A rank-one comparison for the transverse-field Ising model on a trigonal bipyramid

Each site has a spin ½ with Pauli matrices X, Y, Z, and a string is a product of these. Enclose the lowest eigenvalue E₀ of
  (a) H = −Z₁Z₂ − Z₁Z₃ − Z₁Z₄ − Z₁Z₅ − Z₂Z₃ − Z₂Z₄ − Z₂Z₅ − Z₃Z₄ − Z₃Z₅ − 2X₁ − 2X₂ − 2X₃ − 2X₄ − 2X₅
  (b) H = 2Z₁Z₂ + 2Z₁Z₃ + 2Z₁Z₄ + 2Z₁Z₅ + 2Z₂Z₃ + 2Z₂Z₄ + 2Z₂Z₅ + 2Z₃Z₄ + 2Z₃Z₅ − 3X₁ − 3X₂ − 3X₃ − 3X₄ − 3X₅
  (c) H = 2Z₁Z₂ + Z₁Z₃ + 2Z₁Z₄ + 2Z₁Z₅ + 2Z₂Z₃ + 2Z₂Z₄ + 2Z₂Z₅ + Z₃Z₄ + Z₃Z₅ − 3X₁ − 3X₂ − 3X₃ − 3X₄ − 3X₅

Bounds, including intermediate ones, are rounded outwards (lower ones down, upper ones up). Percentages come from the rounded numbers as printed.

(a) Write H = T + V, with T the field. Flipping all spins changes neither. In the Z basis and in binary order from all up, with the first spin kept up, V = −9, −3, −3, 3, −1, 1, 1, 3, −1, 1, 1, 3, 3, 1, 1, −1. Adding the two minima gives E₀ ≥ −10 − 9 = −19.

By Perron–Frobenius the ground state is even under that flip, and an even excitation of T's ground state φ reverses at least two X's. In the even sector, T's lowest level is −10 and its next is Δ = 2(2 + 2) = 8 higher, so there T ≥ −2 − 8|φ⟩⟨φ|. With D = V + 10.63, this gives H + 12.63 ≥ D − Δ|φ⟩⟨φ|. As D is positive, the right side is nonnegative just when ⟨φ|D⁻¹|φ⟩ ≤ 1/Δ, and φ weights all configurations equally. Counting equal values of V together, 16⟨φ|D⁻¹|φ⟩ is
  1/1.63 + 2/7.63 + 3/9.63 + 6/11.63 + 4/13.63 ≤ 1.9966 ≤ 16/8,
which proves E₀ ≥ −12.63.

For an upper bound, take these blocks side by side (unnormalized, with Z = 1 on ↑):
  4|↑⟩ + |↓⟩ on site 1, with ⟨X₁⟩ = 8/17, ⟨Z₁⟩ = 15/17
  4|↑⟩ + |↓⟩ on site 2, with ⟨X₂⟩ = 8/17, ⟨Z₂⟩ = 15/17
  4|↑⟩ + |↓⟩ on site 3, with ⟨X₃⟩ = 8/17, ⟨Z₃⟩ = 15/17
  3|↑⟩ + |↓⟩ on site 4, with ⟨X₄⟩ = 3/5, ⟨Z₄⟩ = 4/5
  3|↑⟩ + |↓⟩ on site 5, with ⟨X₅⟩ = 3/5, ⟨Z₅⟩ = 4/5
A term's mean is the product of its parts' means in the blocks. This gives ⟨H⟩ = −(15/17)·(15/17) − (15/17)·(15/17) − (15/17)·(4/5) − (15/17)·(4/5) − (15/17)·(15/17) − (15/17)·(4/5) − (15/17)·(4/5) − (15/17)·(4/5) − (15/17)·(4/5) − 2·(8/17) − 2·(8/17) − 2·(8/17) − 2·(3/5) − 2·(3/5) ≤ −11.7944.

Hence −12.63 ≤ E₀ ≤ −11.7944, a gap of 47% of the trial energy's depth below the lowest level of the field alone (at −10). Numerically (uncertified) E₀ ≈ −12.2003, so the lower bound has 51% of the slack.

(b) Now V = 18, 6, 6, −6, 2, −2, −2, −6, 2, −2, −2, −6, −6, −2, −2, 2. Adding the two minima gives E₀ ≥ −15 − 6 = −21.

In the even sector, T's lowest level is −15 and its next is Δ = 2(3 + 3) = 12 higher, so there T ≥ −3 − 12|φ⟩⟨φ|. With D = V + 13.89, this gives H + 16.89 ≥ D − Δ|φ⟩⟨φ|. Then 16⟨φ|D⁻¹|φ⟩ is
  4/7.89 + 6/11.89 + 3/15.89 + 2/19.89 + 1/31.89 ≤ 1.3324 ≤ 16/12,
which proves E₀ ≥ −16.89.

For an upper bound, start from the state with X₁ = X₂ = X₃ = X₄ = X₅ = 1. With c = cos θ and s = sin θ, U = exp(iθG/2) has U†PU = cP + i·sPG if P anticommutes with G. Apply U in turn for
  G = Z₂Y₅, c₁ = 24/25, s₁ = −7/25
  G = Z₂Y₄, c₂ = 24/25, s₂ = −7/25
  G = Y₁Z₃, c₃ = 24/25, s₃ = −7/25
  G = Y₃Z₅, c₄ = 24/25, s₄ = −7/25
Only products of the fixed strings have nonzero means in the starting state, so ⟨Z₁Z₂⟩ = ⟨Z₁Z₄⟩ = ⟨Z₁Z₅⟩ = 0, ⟨Z₁Z₃⟩ = s₃c₄ = −168/625, ⟨Z₂Z₃⟩ = s₁c₃s₄ = 1176/15625, ⟨Z₂Z₄⟩ = s₂ = −7/25, ⟨Z₂Z₅⟩ = s₁ = −7/25, ⟨Z₃Z₄⟩ = s₁s₂c₃s₄ = −8232/390625, ⟨Z₃Z₅⟩ = c₃s₄ = −168/625, ⟨X₁⟩ = c₃ = 24/25, ⟨X₂⟩ = c₁c₂ = 576/625, ⟨X₃⟩ = c₃c₄ = 576/625, ⟨X₄⟩ = c₂ = 24/25, ⟨X₅⟩ = c₁c₄ = 576/625. This gives ⟨H⟩ = 2·(−168/625) + 2·(1176/15625) + 2·(−7/25) + 2·(−7/25) + 2·(−8232/390625) + 2·(−168/625) − 3·(24/25) − 3·(576/625) − 3·(576/625) − 3·(24/25) − 3·(576/625) ≤ −16.1412.

Hence −16.89 ≤ E₀ ≤ −16.1412, a gap of 66% of the trial energy's depth below the lowest level of the field alone (at −15). Numerically E₀ ≈ −16.8048, so the upper bound has 89% of the slack.

(c) Now V = 15, 5, 5, −5, 5, −1, −1, −7, −1, −3, −3, −5, −3, −1, −1, 1. Adding the two minima gives E₀ ≥ −15 − 7 = −22.

In the even sector, T's lowest level is −15 and its next is Δ = 2(3 + 3) = 12 higher, so there T ≥ −3 − 12|φ⟩⟨φ|. With D = V + 13.57, this gives H + 16.57 ≥ D − Δ|φ⟩⟨φ|. Then 16⟨φ|D⁻¹|φ⟩ is
  1/6.57 + 2/8.57 + 3/10.57 + 5/12.57 + 1/14.57 + 3/18.57 + 1/28.57 ≤ 1.3324 ≤ 16/12,
which proves E₀ ≥ −16.57.

For an upper bound, start from the state with X₁ = X₂ = X₃ = X₄ = X₅ = 1. Apply U in turn for
  G = Z₂Y₅, c₁ = 24/25, s₁ = −7/25
  G = Z₂Y₄, c₂ = 24/25, s₂ = −7/25
  G = Z₁Y₅, c₃ = 24/25, s₃ = −7/25
  G = Z₁Y₄, c₄ = 24/25, s₄ = −7/25
Then ⟨Z₁Z₂⟩ = ⟨Z₁Z₃⟩ = ⟨Z₂Z₃⟩ = ⟨Z₃Z₄⟩ = ⟨Z₃Z₅⟩ = 0, ⟨Z₁Z₄⟩ = c₂s₄ = −168/625, ⟨Z₁Z₅⟩ = c₁s₃ = −168/625, ⟨Z₂Z₄⟩ = s₂c₄ = −168/625, ⟨Z₂Z₅⟩ = s₁c₃ = −168/625, ⟨X₁⟩ = c₃c₄ = 576/625, ⟨X₂⟩ = c₁c₂ = 576/625, ⟨X₃⟩ = 1, ⟨X₄⟩ = c₂c₄ = 576/625, ⟨X₅⟩ = c₁c₃ = 576/625. This gives ⟨H⟩ = 2·(−168/625) + 2·(−168/625) + 2·(−168/625) + 2·(−168/625) − 3·(576/625) − 3·(576/625) − 3 − 3·(576/625) − 3·(576/625) = −16.2096.

Hence −16.57 ≤ E₀ ≤ −16.2096, a gap of 30% of the trial energy's depth below the lowest level of the field alone (at −15). Numerically E₀ ≈ −16.5021, so the upper bound has 81% of the slack.